A donor in a prolate valley

The masses along x, y and z are 1, 1 and 20. In effective atomic units H = ½p_x² + ½p_y² + 0.025p_z² − 1/r. Enclose E, the lowest level with L_z = m = 2 and even parity under z → −z, in the 3D continuum.

Bounds are rounded outwards (lower ones down, upper ones up). Gaps and percentages come from the printed numbers.

Lowering every inverse mass to 0.05 leaves a Coulomb level with n = 3, so E ≥ −1/(2·0.05·3²) ≥ −1.11112. The kinetic energy contains 0.025(p_x² + p_y² + p_z²) and 0.475(p_x² + p_y²). Each can take part of the charge, as a Coulomb problem in 3 and 2 dimensions with n ≥ 3 and 5/2. Shares in the ratio 0.45 : 5.9375 give E ≥ −1/12.775 ≥ −0.07828. From above, the trial function r² e^(−λr) with nℓ = 3d has ⟨H⟩ = (121/280)λ² − (1/3)λ, and λ = 0.39 gives E ≤ −0.06427.

To prove E ≥ ε, show that H − ε has no negative eigenvalue. For a share t of the kinetic energy, write H − ε = [t(p² + λ²)/2 − 1/r] + W. The bracket is diagonal in the Sturmians, which are Coulomb functions with the common exponent λ and ⟨1/r⟩ = 1. Its entries are tλn − 1, with n = radial nodes + ℓ + 1, so only the first few are negative. W is a sum of squares ‖Xψ‖². Projecting each Xψ on a few Sturmians can only lower it, and leaves a finite matrix (Bazley–Fox).

Take t = 0.05, λ = 2.5 and ε = −0.15626, so that W = 0.475(p_x² + p_y²) + 0.00001. Drop the last term, which is positive. Let c₁ to c₉ be ψ's coefficients on (nℓ) = 3d, 4d, 5d, 5g, 6d, 6g, 7d, 7g, 7i. The bracket is nonnegative on all others, and on these it gives
  −0.625c₁² − 0.5c₂² − 0.375c₃² − 0.375c₄² − 0.25c₅² − 0.25c₆² − 0.125c₇² − 0.125c₈² − 0.125c₉².
Projected on n ≤ 6, the term in p_x² + p_y² adds
  3.040(c₁ + (31√6/192)c₂ − 0.03410c₃ + 0.2461c₄ − (√14/56)c₅ + (5√70/448)c₆ − (√14/112)c₇ + 0.03650c₈)²
  + 3.451(c₂ + 0.4656c₃ − (√42/434)c₄ − (8√21/217)c₅ + 0.2361c₆ − (4√21/217)c₇ + 0.09229c₈)²
  + 3.546(c₃ − (√3/54)c₄ + (5√6/36)c₅ − (√30/324)c₆ − (2√6/27)c₇ + 0.1982c₈)²
  + 3.189(c₄ + (6√10/145)c₆ − 0.07904c₈ + 0.4429c₉)²
  + 2.545(c₅ − (√5/45)c₆ + (2/3)c₇ − (√110/90)c₈)²
  + 1.529(c₆ + (√22/11)c₈ − 0.1209c₉)²
  + 1.188(c₇)²
  + 1.188(c₈)²
  + 1.188(c₉)².
The sum has the diagonal 2.42, 3.43, 3.92, 3.00, 2.82, 1.56, 2.34, 1.57, 1.71. Eliminating c₉ down to c₁ gives the pivots 1.71, 1.55, 2.26, 1.24, 1.75, 1.61, 2.21, 1.64, 1.40. With no negative pivots, E ≥ −0.15626.

Now every square is projected on n ≤ N + 1 and ℓ ≤ max ℓ + 1. The upper bound is Rayleigh–Ritz's on n ≤ N, with its own λ, and both are checked in interval arithmetic.
N | max ℓ | functions | λ | t | lower | upper | gap/binding | seconds, given λ
3 | 2 | 1 | 3.5 | 0.048 | −0.30 | −0.064 | 3.3 | 0.08
4 | 3 | 2 | 2.9 | 0.05 | −0.22 | −0.064 | 2.2 | 0.08
5 | 4 | 4 | 2.6 | 0.049 | −0.166 | −0.0692 | 1.3 | 0.08
7 | 6 | 9 | 2.6 | 0.039 | −0.132 | −0.0709 | 0.85 | 0.08
9 | 8 | 16 | 2 | 0.042 | −0.087 | −0.0716 | 0.21 | 0.08
12 | 11 | 30 | 1.5 | 0.049 | −0.0736 | −0.07192 | 0.023 | 0.09
16 | 12 | 54 | 1.2 | 0.05 | −0.07221 | −0.072024 | 0.0026 | 0.1
22 | 14 | 98 | 1.5 | 0.049 | −0.072090 | −0.072055 | 4.9e-4 | 0.1
30 | 17 | 168 | 1.2 | 0.049 | −0.0720736 | −0.0720650 | 1.2e-4 | 0.1
42 | 21 | 310 | 1.5 | 0.049 | −0.07207010 | −0.07206926 | 1.2e-5 | 0.3
58 | 26 | 572 | 2 | 0.036 | −0.072069755 | −0.072069727 | 3.9e-7 | 0.9
λ and t are only roughly tuned in each row, so a row can do worse than an earlier bound. The binding energy obeys 0.072069727 ≤ −E ≤ 0.072069755, and relative gaps use its lower end. The earlier lower bounds fall short of the best upper one by 1440% (heaviest mass), 8.6% (split charge) and 117% (the worked projection).

At N = 42 and ε = −0.07207010, W = 0.4755(p_x² + p_y²) + 0.0005p_z² + 0.0169451. Without the term in p_x² + p_y², the bound is −1.2; without p_z², the bound is −0.072137.

Keeping only the lowest angular momenta, at N = 42 and the same λ, with t searched afresh:
max ℓ | its weight in ψ at N = 58 (uncertified) | lower | upper
2 | 0.7460 | none found | −0.0642
4 | 0.1827 | none found | −0.0693
6 | 0.0513 | none found | −0.0710
8 | 0.0144 | none found | −0.0716
10 | 0.0040 | −0.07237 | −0.07193

The best Ritz function's moments (uncertified), with the first trial's in brackets, are ⟨1/r⟩ ≈ 0.144 (0.130), ⟨x² + y²⟩ ≈ 75.4 (78.9), ⟨z²⟩ ≈ 1.98 (13.1), ⟨p_x² + p_y²⟩ ≈ 0.138 (0.130) and ⟨p_z²⟩ ≈ 0.132 (0.0217).

Other levels, bounded the same way:
sector | level | lower | upper | level − E ≥ | ≤
m = 0, even in z | 1 | −1.051166 | −1.051143 | −0.979097 | −0.979073
m = 0, odd in z | 1 | −0.512649 | −0.512641 | −0.440580 | −0.440571
m = 1, even in z | 1 | −0.184272 | −0.184270 | −0.112203 | −0.112200

Varying the mass along z:
mass along z | binding at least | at most
6 | 0.067127 | 0.067128
14 | 0.070811 | 0.070814
20 | 0.072069 | 0.072070
28 | 0.073114 | 0.073115